A sum of squares for a compass model in a field on a graph of five sites and five bonds

Each site has a spin ½ with Pauli matrices X, Y, Z, and a string is a product of these. Enclose the lowest eigenvalue E₀ of
  (a) H = 3X₁X₂ + 4Y₂Y₃ + 4Z₂Z₄ + 4Z₂Z₅ + 3X₄X₅ − Y₁ − 2Y₂ − Y₃ − Y₄ − Y₅
  (b) H = −3X₁X₂ − 3Y₂Y₃ − Z₂Z₄ − Z₂Z₅ − 3X₄X₅ − X₁ − X₂ − X₃ − X₄ − X₅

Bounds are rounded outwards (lower ones down, upper ones up). Unless stated otherwise, percentages come from the rounded numbers as printed.

(a) Giving each term its own lowest eigenvalue, E₀ ≥ −24. The aim is to write the energy as a constant plus squares A†A, whose means cannot be negative. H is unchanged by the site permutation (4 5). Average the ground state over the group that this generates, and write ≃ between operators that then have equal means. Then H ≃ 3X₁X₂ + 4Y₂Y₃ + 8Z₂Z₄ + 3X₄X₅ − Y₁ − 2Y₂ − Y₃ − 2Y₄. In A†A, two strings with real coefficients leave a cross term only if they commute, and a relative factor i reverses that. Take
  A₁ = 4 + 8Y₂Y₃ − 2Y₃ − 3iX₁Z₂Y₃ + 2iX₂Y₃Z₄ + 3iX₂Y₃Z₅
    A₁†A₁ = 106 + 64Y₂Y₃ − 16Y₃ − 32Y₂ + 48X₁X₂ + 32Z₂Z₄ + 48Z₂Z₅ + 12Z₄Z₅ ≃ 106 + 64Y₂Y₃ − 16Y₃ − 32Y₂ + 48X₁X₂ + 80Z₂Z₄ + 12Z₄Z₅
  A₂ = 3 − 2iZ₄X₅ − 3Z₄Z₅
    A₂†A₂ = 22 − 18Z₄Z₅ − 12Y₅ ≃ 22 − 18Z₄Z₅ − 12Y₄
  A₃ = 2 + 3Z₂Z₅ + iZ₂X₅ + 2iZ₂X₄Y₅
    A₃†A₃ = 18 + 12Z₂Z₅ − 6Y₅ + 12X₄X₅ ≃ 18 + 12Z₂Z₄ − 6Y₄ + 12X₄X₅
  A₄ = X₁X₂ − iZ₁X₂
    A₄†A₄ = 2 − 2Y₁
Let W = 3A₁†A₁ + 2A₂†A₂ + 12A₃†A₃ + 24A₄†A₄, and compare it with the energy term by term:
operator | coefficient in W | in 48H
X₁X₂ | 3·48 = 144 | 144
Y₂Y₃ | 3·64 = 192 | 192
Z₂Z₄ | 3·80 + 12·12 = 384 | 384
X₄X₅ | 12·12 = 144 | 144
Y₁ | 24·(−2) = −48 | −48
Y₂ | 3·(−32) = −96 | −96
Y₃ | 3·(−16) = −48 | −48
Y₄ | 2·(−12) + 12·(−6) = −96 | −96
Z₄Z₅ | 3·12 + 2·(−18) = 0 | 0
1 | 3·106 + 2·22 + 12·18 + 24·2 = 626 | 0
So 48H ≃ W − 626. As ⟨W⟩ ≥ 0, E₀ ≥ −313/24 ≥ −13.0417.

For an upper bound, start from the state with Y₁ = Y₂ = Y₄ = Y₅ = 1, Y₃ = −1. With c = cos θ and s = sin θ, U = exp(iθG/2) has U†PU = cP + i·sPG if P anticommutes with G. Apply U in turn for
  G = Z₄X₅, c₁ = 3/5, s₁ = −4/5
  G = X₂Z₅, c₂ = 4/5, s₂ = 3/5
  G = X₁Z₂, c₃ = 12/13, s₃ = −5/13
  G = Z₂X₄, c₄ = 24/25, s₄ = 7/25
Only products of the fixed strings have nonzero means in the starting state, so ⟨X₁X₂⟩ = c₂s₃c₄ = −96/325, ⟨Y₂Y₃⟩ = −c₂c₃c₄ = −1152/1625, ⟨Z₂Z₄⟩ = s₁s₂c₄ − c₁s₄ = −393/625, ⟨Z₂Z₅⟩ = −s₂ = −3/5, ⟨X₄X₅⟩ = s₁c₂ = −16/25, ⟨Y₁⟩ = c₃ = 12/13, ⟨Y₂⟩ = c₂c₃c₄ = 1152/1625, ⟨Y₃⟩ = −1, ⟨Y₄⟩ = c₁c₄ + s₁s₂s₄ = 276/625, ⟨Y₅⟩ = c₁c₂ = 12/25. This gives ⟨H⟩ = 3·(−96/325) + 4·(−1152/1625) + 4·(−393/625) + 4·(−3/5) + 3·(−16/25) − 12/13 − 2·(1152/1625) + 1 − 276/625 − 12/25 ≤ −12.8195.

Hence −13.0417 ≤ E₀ ≤ −12.8195, a gap of 1.7% of the trial energy's depth below the spectrum's mean (at 0). Numerically (uncertified) E₀ ≈ −12.8821, so the lower bound has 72% of the slack. Of the unrounded lower bound's slack in the ground state, in shares rounded to add up, the squares in turn hold 21%, 26%, 13%, 40%.

(b) Term by term, E₀ ≥ −16. Average as before. Then H ≃ −3X₁X₂ − 3Y₂Y₃ − 2Z₂Z₄ − 3X₄X₅ − X₁ − X₂ − X₃ − 2X₄. Take
  A₁ = 6 − 2Z₂Z₅ − 3X₄X₅ − 3X₅
    A₁² = 58 − 24Z₂Z₅ − 36X₄X₅ − 36X₅ + 18X₄ ≃ 58 − 24Z₂Z₄ − 36X₄X₅ − 18X₄
  A₂ = 6 − 3X₁X₂ − 3Y₂Y₃ − X₂ − X₃
    A₂² = 56 − 36X₁X₂ − 36Y₂Y₃ − 12X₂ − 12X₃ + 6X₁ + 6X₁X₂X₃ + 2X₂X₃
Let W = A₁² + A₂²:
operator | in W | in 12H
X₁X₂ | −36 | −36
Y₂Y₃ | −36 | −36
Z₂Z₄ | −24 | −24
X₄X₅ | −36 | −36
X₁ | 6 | −12
X₂ | −12 | −12
X₃ | −12 | −12
X₄ | −18 | −24
X₁X₂X₃ | 6 | 0
X₂X₃ | 2 | 0
1 | 58 + 56 = 114 | 0
So 12H ≃ W − 114 − 18X₁ − 6X₄ − 6X₁X₂X₃ − 2X₂X₃. As ⟨W⟩ ≥ 0 and no string's mean exceeds 1 in size, E₀ ≥ (−114 − 18 − 6 − 6 − 2)/12 = −73/6 ≥ −12.1667.

For an upper bound, take these blocks side by side (unnormalized, with Z = 1 on ↑):
  |↑⟩ + |↓⟩ on site 1, with ⟨X₁⟩ = 1
  3|↑↑⟩ + 5|↑↓⟩ + 5|↓↑⟩ + 3|↓↓⟩ on sites 2 and 3, with ⟨X₂⟩ = ⟨X₃⟩ = 15/17, ⟨Z₂⟩ = 0, ⟨Y₂Y₃⟩ = 8/17
  |↑↑⟩ + |↑↓⟩ + |↓↑⟩ + |↓↓⟩ on sites 4 and 5, with ⟨X₄⟩ = ⟨X₅⟩ = ⟨X₄X₅⟩ = 1, ⟨Z₄⟩ = ⟨Z₅⟩ = 0
A term's mean is the product of its parts' means in the blocks. This gives ⟨H⟩ = −3·(15/17) − 3·(8/17) − 3 − 1 − 15/17 − 15/17 − 1 − 1 = −201/17 ≤ −11.8235.

Hence −12.1667 ≤ E₀ ≤ −11.8235, a gap of 2.9% of the trial energy's depth below the spectrum's mean (at 0). Numerically E₀ ≈ −11.9455, so the lower bound has 64% of the slack. The squares hold 68%, 26%, and the leftover terms 6%.